Three-photon Rabi model with a Kerr term: lowest level of a sector

A doublet (σz = ±1, σ₊ = σ₋† = |↑⟩⟨↓|) couples to an untruncated oscillator a. In units of a's quantum,
H = a†a + 2.5σz + 0.25a†²a² + 0.02(a³ + a†³)(σ₊ + σ₋).
Enclose the lowest energy E among the states that H connects to |0,↓⟩ (no quanta).

Bounds are rounded outwards (lower ones down, upper ones up). Gaps, misses and percentage errors come from the printed numbers.

a³σ₊ annihilates |0,↓⟩, and a†³σ₊ and a†³σ₋ alternately generate |0,↓⟩, |3,↑⟩, |6,↓⟩, |9,↑⟩, |12,↓⟩, …. In this chain d(n) = ⟨n|H|n⟩ and β(n) = ⟨n−1|H|n⟩², counting sites from 0.
|6j,↓⟩: d(2j) = 6j − 2.5 + 0.25(6j)(6j−1) = 9j² + 4.5j − 2.5, β(2j) = 0.0004(6j)(6j−1)(6j−2).
|6j+3,↑⟩: d(2j+1) = (6j+3) + 2.5 + 0.25(6j+3)(6j+2) = 9j² + 13.5j + 7, β(2j+1) = 0.0004(6j+3)(6j+2)(6j+1).
Thus d = −2.5, 7, 11, 29.5, 42.5, 70, 92, 128.5, … and β = 0, 0.0024, 0.048, 0.2016, 0.528, 1.092, 1.9584, 3.192, ….

For any weight q > 0, a link can lower the energy by at most qψ(n)² + (β/q)ψ(n−1)², by a completed square. So H ≥ diag R, with R(n) = d(n) − q(n) − β(n+1)/q(n+1) and q(0) = 0. The weights q(2j) = 0.25(6j)(6j−1) and q(2j+1) = 0.25(6j+3)(6j+2) give
R(2j) = 9j² + 4.5j − 2.5 − 0.25(6j)(6j−1) − 0.0016(6j+1) = 5.9904j − 2.5016,
R(2j+1) = 9j² + 13.5j + 7 − 0.25(6j+3)(6j+2) − 0.0016(6j+4) = 5.9904j + 5.4936.
So R = −2.5016, 5.4936, 3.4888, 11.484, 9.4792, … and E ≥ R(0) = −2.5016.

Now keep sites 0 to 3 exact. Beyond site 3, R(n) ≥ R(4) = 9.4792 ≥ x = −2.5004, so there the pivots of H − x, eliminated inwards by p(n) = d(n) − x − β(n+1)/p(n+1), are at least q(n). From q(4) = 33, rounding down:
p(3): 32.0004 − 0.528/33 → 31.9844
p(2): 13.5004 − 0.2016/31.9844 → 13.494
p(1): 9.5004 − 0.048/13.494 → 9.4968
p(0): 0.0004 − 0.0024/9.4968 → 0.0001
All are positive, so E ≥ −2.5004. The state ψ = (200, −1) has Σψ² = 40001 and Σdψ² = −100000 + 7 = −99993, and the links subtract 2(200√0.0024) ≥ 19.5, so ⟨H⟩ ≤ (−99993 − 19.5)/40001 ≤ −2.5002.

The coupling lowers the level by S = d(0) − E ≈ 2.53e-4. Each row is a separate certificate, whose pivots keep more digits than the worked ones.
last site kept | lower (pivots) | upper (chain cut there) | gap/S | time
1 | −2.50025280 | −2.50025262 | 7.1e-4 | 5 ms
2 | −2.5002527196 | −2.5002527194 | 7.9e-7 | 4 ms
3 | −2.5002527195 | −2.5002527194 | 4.0e-7 | 4 ms

The bound −2.5016 misses by 533% of S, of which 16% is ⟨R⟩ − R(0) and 84% the dropped squares. Uncertified, ⟨a†a⟩ ≈ 7.99e-5 and ⟨σz⟩ ≈ −1.000.

Second-order perturbation theory about site 0 gives −2.5 − 0.0024/9.5 ≈ −2.5002526316, which is too high by 0.035% of S. Fourth order adds (0.0024/9.5²)(0.0024/9.5 − 0.048/13.5) ≈ −0.0000000878, and the sum, −2.5002527194, lies inside the enclosure. Without the odd links (rotating-wave approximation) the lowest level is the unpaired |0,↓⟩, at −2.5, which is too high by 100% of S.

With the couplings scaled by λ, new round weights, and the miss and S taken from each row's upper bound:
λ | bound from the least R | E | its miss/S
0.25 | −2.5001000 | [−2.5000158, −2.5000157] | 537%
0.5 | −2.5004000 | [−2.5000632, −2.5000631] | 534%
1.5 | −2.503600 | [−2.500569, −2.500568] | 534%
2 | −2.50640 | [−2.50102, −2.50101] | 534%
3 | −2.51440 | [−2.50229, −2.50228] | 532%